Quantum Max Cut on a graph with 7 vertices and 10 edges

On 7 qubits, hᵢⱼ = (1 − SWAPᵢⱼ)/2 projects on a singlet. Bound the top eigenvalue λ of Σ hᵢⱼ over the 10 edges 1–2, 2–3, 2–4, 2–5, 3–4, 3–5, 4–5, 5–6, 5–7, 6–7.

Bounds are rounded outwards (lower ones down, upper ones up). Percentages come from the printed bounds, and the share of λ that the matching achieves is rounded down.

Any state's score bounds λ from below. A maximum cut, {1,3,4,6,7} | {2,5}, misses 2–5, 3–4, 6–7, and scores 7/2 as a product state. Singlets on the matching 2–5, 3–4, 6–7 leave 1/4 on the other edges, and score 3 + 7/4 = 4.75.

From above, a star of d edges has Σh ≤ (d+1)/2, so the positive parts of 2⟨h⟩ − 1 form a fractional matching. Its dual, yᵢ + yⱼ ≥ 1 with y = 1 on {2} and 1/2 on {3…7} (0 elsewhere), gives λ ≤ (10 + 3.5)/2 = 6.75.

Squares of Hermitian operators are nonnegative, and expand by h² = h and {hᵢⱼ, hᵢₖ} = (hᵢⱼ + hᵢₖ − hⱼₖ)/2.
  (9 − 4(h₁₂ + h₂₃ + h₂₄ + h₂₅))² = 81 − 32(h₁₂ + h₂₃ + h₂₄ + h₂₅) − 8(h₁₃ + h₁₄ + h₁₅ + h₃₄ + h₃₅ + h₄₅), weight 3
  (3 − 2(h₃₄ + h₃₅ + h₄₅))² = 9 − 6(h₃₄ + h₃₅ + h₄₅), weight 12
  (3 − 2(h₅₆ + h₅₇ + h₆₇))² = 9 − 6(h₅₆ + h₅₇ + h₆₇), weight 16
The weighted sum is ≥ 0, with constant 3×81 + 12×9 + 16×9 = 495. Dropping non-edges, each coefficient of −h should reach 96:
  1–2: 3×32 = 96
  2–3, 2–4: 3×32 = 96
  2–5: 3×32 = 96
  3–4: 3×8 + 12×6 = 96
  3–5, 4–5: 3×8 + 12×6 = 96
  5–6, 5–7: 16×6 = 96
  6–7: 16×6 = 96
So λ ≤ 495/96 < 5.1563.

Diagonalization certifies 4.99999 ≤ λ ≤ 5.00001. Measured from the lower end, the stars are 35% off and these squares 3.1%. At level k of a hierarchy, a semidefinite program finds the best sum of squares of degree-k polynomials in Paulis or swaps:
  Pauli level 1 (12 moments): λ ≤ 5.8751, 18% off
  swap level 1 (53 moments): λ ≤ 5.00001, <0.001% off
  Pauli level 2 (53 moments): λ ≤ 5.00001, <0.001% off
  swap level 2 (89 moments, 0.6 s): λ ≤ 5.00001, <0.001% off

Total spin 7/2 scores 0. For each lower total spin S, the top eigenvalue, and its bound from swap level 1 with ⟨hS²⟩ = S(S+1)⟨h⟩ imposed:
  S = 5/2, irrep [6,1], dimension 7 − 1 = 6: x/2 ≈ 3.036, where x⁴ − 13x³ + 53x² − 71x + 28 = 0; bound 3.037
  S = 3/2, irrep [5,2], dimension 21 − 7 = 14: 4.550; bound 4.573
  S = 1/2, irrep [4,3], dimension 35 − 21 = 14: 5; bound 5.001
Only S = 1/2 has a bound reaching λ.

By the printed squares alone, the matching achieves 4.75/5.1563 ≥ 92.1% of λ.